Ground-state phase diagram of the Ising model on the Kekulé-distorted honeycomb lattice

The infinite Kekulé-distorted honeycomb lattice has sites (0,−2), (2,−2), (−2,0), (2,0), (−2,2), (0,2), repeated with periods (7,0) and (0,7), with metric R² = x² + xy + y². Each site has a spin σ = ±1, and H = Σ J σᵢσⱼ − Σ h σᵢ, counting each pair once, with couplings labelled by symmetry class.

class | R² | example | pairs per site
1 | 4 | (2,0) to (0,2) | 1
2 | 9 | (2,0) to (5,0) | 1/2
3 | 12 | (−2,0) to (0,2) | 1

Bound the ground-state energy per site, E₀, for all real J₁, J₂, J₃ and h.

With spatial averages M = ⟨σ⟩ and C = ⟨σᵢσⱼ⟩, the energy per site is E = −hM + J₁C₁ + (1/2)J₂C₂ + J₃C₃. An inequality that holds in every state of a small cluster can be averaged over all the cluster's symmetry images. That makes it a linear constraint on these moments in any configuration, periodic or not. Below, a, b, c, … are the values on a cluster's sites, in order, and brackets give the classes of their pairs. A star marks the image under reversal of all spins.

On the pair a (−2,0), b (0,2) [in class 3], L₁ = ⟨(1−a)(1−b)⟩ = 1 − 2M + C₃ ≥ 0.
On (2,0), (5,0) [in class 2], L₂ = ⟨(1−a)(1−b)⟩ = 1 − 2M + C₂ ≥ 0.
On (2,0), (0,2) [in class 1], L₃ = ⟨(1−a)(1−b)⟩ = 1 − 2M + C₁ ≥ 0.
On the triangle a (2,0), b (−2,2), c (0,2) [ac, bc in class 1; ab in 3], ⟨(a+b−c)²⟩ = 3 − 4C₁ + 2C₃ ≥ 1, as the sum is odd, so L₄ = 1 − 2C₁ + C₃ ≥ 0.
On (2,−2), (−2,0), (0,2) [all pairs in class 3], (a+b+c)² ≥ 1 gives L₅ = 1 + 3C₃ ≥ 0.
On the sites of L₄, (a+b+c)² ≥ 1 gives L₆ = 1 + 2C₁ + C₃ ≥ 0.
On a (5,2), b (5,0), c (2,0), d (0,2), e (0,5), f (2,5) [ab, cd, ef in 1; bc, de, fa in 2], one of a = b, b ≠ c, c = d, d ≠ e, e = f, f ≠ a must fail. Their failure rates obey 3(1 − C₁)/2 + 3(1 + C₂)/2 ≥ 1, or L₇ = 4 − 3C₁ + 3C₂ ≥ 0.
On a (5,2), b (2,5), c (0,5), d (0,2), e (2,0), f (5,0) [bc, de, fa in 1; ab, cd, ef in 2], one of a = b, b ≠ c, c = d, d ≠ e, e = f, f ≠ a must fail. Their failure rates obey 3(1 − C₂)/2 + 3(1 + C₁)/2 ≥ 1, or L₈ = 4 + 3C₁ − 3C₂ ≥ 0.

These and their starred images, with the obvious 1 − C₂ ≥ 0 and 1 − C₃ ≥ 0, enclose a polytope with 19 vertices, listed here up to reversal. As E is linear, its least value at a vertex bounds E₀ from below.

vertex | k with Lₖ = 0 | M | C₁ | C₂ | C₃ | E
I | 1, 2, 3, 4 | 1 | 1 | 1 | 1 | (2J₁ + J₂ + 2J₃ − 2h)/2
II | 1, 2, 4, 5 | 1/3 | 1/3 | −1/3 | −1/3 | (2J₁ − J₂ − 2J₃ − 2h)/6
III | 1, 3, 5, 6, 8 | 1/3 | −1/3 | 1 | −1/3 | (3J₂ − 2J₁ − 2J₃ − 2h)/6
IV | 2, 2*, 4, 5, 7 | 0 | 1/3 | −1 | −1/3 | (2J₁ − 3J₂ − 2J₃)/6
V | 2, 2*, 3, 3*, 6 | 0 | −1 | −1 | 1 | (2J₃ − 2J₁ − J₂)/2
VI | 1, 4, 5 | 1/3 | 1/3 | 1 | −1/3 | (2J₁ + 3J₂ − 2J₃ − 2h)/6
VII | 1, 2, 3, 5, 6 | 1/3 | −1/3 | −1/3 | −1/3 | (−2J₁ − J₂ − 2J₃ − 2h)/6
VIII | 2, 2*, 5, 6 | 0 | −1/3 | −1 | −1/3 | (−2J₁ − 3J₂ − 2J₃)/6
IX | 3, 3*, 6, 8 | 0 | −1 | 1/3 | 1 | (J₂ + 6J₃ − 6J₁)/6
X | 2, 4, 7 | 1/3 | 1 | −1/3 | 1 | (6J₁ − J₂ + 6J₃ − 2h)/6
XI | 3, 8 | 1/3 | −1/3 | 1 | 1 | (3J₂ + 6J₃ − 2J₁ − 2h)/6
XII | 2, 2*, 7 | 0 | 1/3 | −1 | 1 | (2J₁ − 3J₂ + 6J₃)/6

Periodic structures realize these:
I: σ = +1 everywhere.
II: σ = −1 only where x + y ≡ 5 mod 7 (6-site cell).
III: σ = −1 only where x + y ≡ 0 mod 7 (6-site cell).
IV: σ = −1 only where x − y ≡ 3, 5 mod 7 (6-site cell).
V: σ = −1 only where x − y ≡ 4, 5 mod 7 (6-site cell).
VI: σ = −1 only where y ≡ 2, 5 mod 14 (12-site cell).
VII: σ = −1 only where 2x − y ≡ 1, 2, 12, 13 mod 14 (12-site cell).
VIII: σ = −1 only where 2x − y ≡ 1, 2, 10, 11, 12, 13 mod 14 (12-site cell).
IX: σ = −1 only where 2x + y ≡ 2, 5, 10, 11 mod 14 (12-site cell).
X: σ = −1 only where x − y ≡ 2, 4, 17, 19 mod 21 (18-site cell).
XI: σ = −1 only where x − y ≡ 0 mod 3 (18-site cell).
XII: σ = −1 only where x − y ≡ 2, 3, 4, 9, 17, 19 mod 21 (18-site cell).

As all 19 are realized, the bound is always exact. A realized vertex is a ground state wherever no adjacent vertex (in brackets) is lower, for example:
X: J₂ ≥ h (I), h ≥ 2J₁ + J₂ + 4J₃ (IV), h ≥ 0 (X*), h ≥ 2J₁ + J₂ (XII).
XI: 2J₁ ≥ h (I), J₃ ≤ 0 (III), h ≥ 2J₁ + J₂ (IX), h ≥ 0 (XI*).
XII: J₃ ≤ 0 (IV), J₁ ≤ 0 (V), 2J₁ + J₂ ≥ h (X), 2J₁ + J₂ + h ≥ 0 (X*).

The last table starts from the box in which each moment has its own range, and admits the Lₖ by cluster size. It counts the region's vertices and those that a structure realizes. The searches whose results were kept took 0.01 s, with candidate clusters and inequalities already listed.

inequalities | vertices | realized | relative volume
none | 16 | 2 | 6.75
up to 2 sites | 9 | 3 | 1.69
up to 3 sites | 15 | 13 | 1.02
up to 6 sites | 19 | 19 | 1.00